Extended Bose–Hubbard model on the body-centred cubic lattice at filling 1/3

Each site of the infinite body-centred cubic lattice holds any number of bosons, n = b†b. A site has 8 neighbours.
H = −Σ_⟨ij⟩ K_ij + 2 Σ_⟨ij⟩ n_i n_j + Σ u_i, with K_ij = b_i†b_j + h.c. and u = 8n(n − 1).
Bound e, the lowest energy per site at mean density ⟨n⟩ = 1/3.

Bounds and percentage ranges are rounded outwards (lower ends down, upper ends up). Gaps and other percentages come from the printed numbers.

Anderson's bound writes H as a sum of overlapping cluster Hamiltonians h, each at least its lowest level. A chemical potential handles the density: replacing u by v = u + 8n shifts e by 8/3. Each h conserves N = Σ n, so small N can be diagonalized (levels at or near the minimum are rounded down, to certified floors). For the tail of large N, h is bounded by a sum of one-site floors, since ±K_ij ≤ n_i + n_j, and n_i n_j ≥ 0.
A bond has h = −K₁₂ + 2n₁n₂ + (1/8)(v₁ + v₂). On |1, 1⟩, |2, 0⟩ (symmetrized) it is [4, −2; −2, 4]. For N = 0…2 the lowest levels are 0, −0.0001, 2. For whole n the floor is n² − n ≥ 0 on each end, so h ≥ 0 for all N. So e ≥ −8/3 + 4 × (−0.0001) ≥ −2.668.

For the star of bonds around a site, let h be 0.59u + 0.64n at the centre, plus the mean of 0.41u + 0.58n − 4K + 8n n_centre over its 8 neighbours. For N = 0…6 the lowest levels are 0, −1.086, −1.287, −1.2876, −1.176, −0.985, −0.731, and none is below −0.418 from there to N = 18. For whole n the floor is 4.72n² − 8.08n ≥ 1.2n − 4.56 on the centre and 0.41n² − 0.8375n ≥ 1.2n − 2.435 on each of 8 tips, so h ≥ 1.2N − 24.04, which is at least −1.24 from N = 19 on. The stars add up to H with u replaced by u + 1.22n, so e ≥ −61/150 − 1.2876 ≥ −1.695.

Trial states bound e from above. The best Gutzwiller product of one-site states that was found has probabilities P(0), P(1), … ≈ 0.682, 0.303, 0.015, <0.001, … with |⟨b⟩| = 0.55. From its unrounded amplitudes, on-site energy 0.2481, neighbours' interaction 0.8889 and hopping −2.4425 give e ≤ −1.305. Products of clusters of 2 sites, holding 1/8 of the bonds, give −1.323. Those of 4 sites, holding 1/4 of the bonds, give −1.341.

In the table, a cluster's bonds first have equal weights within a class, each with its share of its ends. Then each u, n, K_ij and n_i n_j gets its own weight. The chemical potential is optimized for every entry. Sectors up to the listed N are certified one by one, on symmetric states, which hold the lowest level by Perron–Frobenius. Gaps from the reweighted bounds to −1.341 are relative to T = 2.43, the size of the hopping energy in the cluster product.
clusters | sites | N ≤ | states in the largest sector | e ≥ (equal) | e ≥ (reweighted) | gap | seconds
bonds | 2 | 24 | 13 | −2.667 | −2.667 | 55% | 0.06
4-rings | 4, 4 | 5 | 10 | −2.158 | −2.158 | 34% | 0.05
stars | 9 | 20 | 2099 | −1.701 | −1.695 | 15% | 1

Once averaged over the lattice's symmetries, a state has the same ⟨n⟩, ⟨u⟩ and ⟨K⟩ throughout each class, and reweighting exploits that. The optimum of the equally weighted stars has these uncertified averages:
part | averages | its best share of the class's u or K
α: 1 site of degree 8 | ⟨n⟩ = 0.37, ⟨u⟩ = 0.26 | 0.59
β: 8 sites of degree 1 | ⟨n⟩ = 0.30, ⟨u⟩ = 0.14 | 0.41
8 bonds α–β | ⟨K⟩ = 0.63 | 1.00
After reweighting, ⟨u⟩ = 0.20 on sites and ⟨K⟩ = 0.63 on bonds. Leaving the weights of n or of u unoptimized gives −1.695 or −1.698. With all weights free, also making equivalent sites agree on every P(n) up to n = 4 adds nothing visible. At the reweighted optimum (−1.695) the 9-site cluster has N = 3, and P(n) ≈ 0.679, 0.309, 0.012, <0.001, … on a site of degree 8, against 0.682, 0.304, 0.014, <0.001, … in the cluster product. Thus −1.695 ≤ e ≤ −1.341, and the Gutzwiller bound is too high by 1.4% to 17% of T.

With the hopping scaled by s, using reweighted stars:
s | e ≥ | Gutzwiller e ≤ | its largest |⟨b⟩|
1/4 | −0.258 | −0.043 | 0.49
1/2 | −0.529 | −0.215 | 0.56
3/4 | −1.066 | −0.704 | 0.54
5/4 | −2.333 | −1.923 | 0.56
3/2 | −2.978 | −2.551 | 0.56
2 | −4.281 | −3.828 | 0.57
As e is concave in s, the true hopping energy at s = 1 is at least (−4.281 + 1.341)/1 = −2.94 and at most (−1.341 + 0.529)/0.5 = −1.624.